The dipole moment μ_y of guanine from density matrices under an energy cap

Guanine, C₅H₅N₅O, has the SMILES Nc1nc2[nH]cnc2c(=O)[nH]1, whose order numbers its heavy atoms. It is held planar, with these (y, z) in Å: N1 (0.54, 2.85), C2 (0.20, 1.53), N3 (1.15, 0.62), C4 (0.65, −0.64), N5 (1.40, −1.80), C6 (0.50, −2.85), N7 (−0.75, −2.46), C8 (−0.68, −1.08), C9 (−1.72, −0.09), O10 (−2.94, −0.20), N11 (−1.14, 1.23), H on N1 (1.52, 3.07), H on N1 (−0.14, 3.59). The other hydrogens lie on the outer bisectors, with N–H = 1.01 Å and C–H = 1.09 Å. Ĥ is the Coulomb Hamiltonian of 8 of its 14 valence π electrons (70 electrons in all are frozen) in 8 orbitals: π₄² π₅² π₆² π₇² of Hartree–Fock (RHF) in 6-31G, and the 4 virtual π combinations closest to the STO-3G space. Its rounded integrals define a finite-basis problem, not the continuum one. Energies are in mEh, with totals counted from E(RHF) = −539.133 Eh. The Fock levels are π₄ −452 (44% on N1), π₅ −432 (44% on N11), π₆ −410 (41% on N5), π₇ −300 (24% on C8), π₈ 185 (28% on C4), π₉ 205 (26% on C9), π₁₀ 280 (31% on C6) and π₁₁ 406 (27% on C8). Percentages are uncertified weights of orbitals on atoms and, below, of vectors in excitations i → a of the RHF determinant (only the largest are listed).

ψ is the lowest of 1764 ¹A′ states (in Cs), and A is the dipole moment μ_y, Σqy over all charges q, about the centre of nuclear charge (in D). Operators are projected on these states. Enclose ⟨A⟩ in ψ by semidefinite programs over the 1108 elements of the one- and two-electron density matrices, given the electron number N, the spin S and an upper bound U on the energy. Bounds are rounded outwards. Widths are taken from the printed bounds; other table entries, intermediate steps and diagnostics use unrounded values.

The one-electron matrix of A has the rounded eigenvalues −6.23, −5.53, −3.82, −2.73, 0.73, 2.36, 4.59, 10.25, and the frozen electrons add 8.74. Filling the unrounded ones from either end with 4 pairs gives A₋ = −27.9 ≤ A ≤ A₊ = 44.7. Shell by shell, RHF gives 8.745 (frozen electrons) − 2×3.238 (π₄) + 2×3.941 (π₅) − 2×1.718 (π₆) − 2×0.386 (π₇) ≈ 5.94. Every state has ⟨O†O⟩ ≥ 0 for O ~ aa (D), a†a† (Q) and a†a (G), and ⟨O†O + OO†⟩ ≥ 0 for aaa (T1). For O ~ a†a that keep its spin and spatial symmetry, the eigenstate ψ also obeys 28 Brillouin equations ⟨[Ĥ, O]⟩ = 0 (B) and, being the lowest, stability, ⟨[O†, [Ĥ, O]]⟩ ≥ 0 (St). So ⟨A⟩ lies between the extremes of A over all density matrices that pass these tests and have ⟨Ĥ⟩ ≤ U; no gap is needed. With U = −51.03, from full CI, verified dual solutions give these intervals, whose widths are in units of 0.0777, the distance from RHF's 5.9428 to the uncertified true 5.8651:
conditions | largest block | seconds | energy ≥ | ⟨A⟩ | width
D and occupations ≤ 2 | 36 | 1.5 | −1799 | [−27.8, 40.6] | 880
DQ | 36 | 2.2 | −608 | [−3.0, 17.4] | 260
DQG | 64 | 3.8 | −65 | [3.3, 8.6] | 68
DQG + B | 64 | 3.5 | −65 | [5.1, 6.8] | 22
DQG + T1 | 168 | 9.6 | −54.3 | [4.6, 7.2] | 33
DQG + T1 + B | 168 | 8.7 | −54.3 | [5.52, 6.26] | 9.5

B removes 68% of the DQG width. It cannot raise the energy bound, since the relaxed set is closed under orbital rotations. T1 takes the distance from that bound to U from 13.97 to 3.27, for which a square-root law predicts a width of 5.3×√(3.27/13.97) ≈ 2.6; it is 2.6. Keeping occupations between 0 and 2, DQG + B gives [4.7, 7.3] without D, [4.9, 7.1] without Q and [−1.5, 16.3] without G.

On states of this N and S, with the squares O†O sorted by O's spin, the DQG certificates read, with rounded multipliers, A − 3.3 ⪰ 0.0954(U − Ĥ) + squares, whose mean in ψ includes 51% from singlet G, 18% from singlet D and 17% from triplet G; and 8.6 − A ⪰ 0.0972(U − Ĥ) + squares, whose mean in ψ includes 50% from singlet G, 16% from triplet G and 15% from singlet Q. DQG's extreme one-electron density matrices (uncertified) differ most in:
element | of A | at the minimum | in ψ | at the maximum
π₇–π₉ | 3.2 | −0.118 | 0.010 | 0.155
π₇–π₈ | 2.39 | −0.103 | −0.021 | 0.112
π₆–π₈ | 2.27 | −0.084 | −0.015 | 0.072
π₅–π₉ | 2.14 | −0.085 | 0.013 | 0.060
The minimum has |⟨[Ĥ, O]⟩| = 120 for the rotation of π₇ into π₉, and a violated doublet T1 condition, led by a(π₇) a(π₇) a(π₉). The maximum has |⟨[Ĥ, O]⟩| = 130 for the rotation of π₇ into π₉, and a violated doublet T1 condition, led by a(π₇) a(π₇) a(π₉).

Looser caps give these intervals, beside the extremes over genuine states under the same cap:
cap U | all ¹A′ states (uncertified) | DQG | DQG + B | DQG + B + St
none | – | [−27.9, 44.7] | [−22.7, 38.3] | [−8.9, 23.9]
0 (RHF) | [0.8, 11.1] | [0.2, 11.8] | [3.9, 8.2] | [3.9, 8.2]
−48.7 (CISD) | [4.8, 7.0] | [3.1, 8.8] | [5.0, 6.9] | [5.0, 6.9]
−51.03 (full CI) | [5.79, 5.94] | [3.3, 8.6] | [5.1, 6.8] | [5.1, 6.8]

Under the RHF cap, DQG + B gives a narrower interval than perfect knowledge of which density matrices belong to states would. With no cap, B and St leave 45% of DQG's interval, and B alone 84%. Every interval contains the RHF value, 5.943, so the direction of the correlation shift is not decided. ⟨A⟩ is positive, as DQG is the first to prove.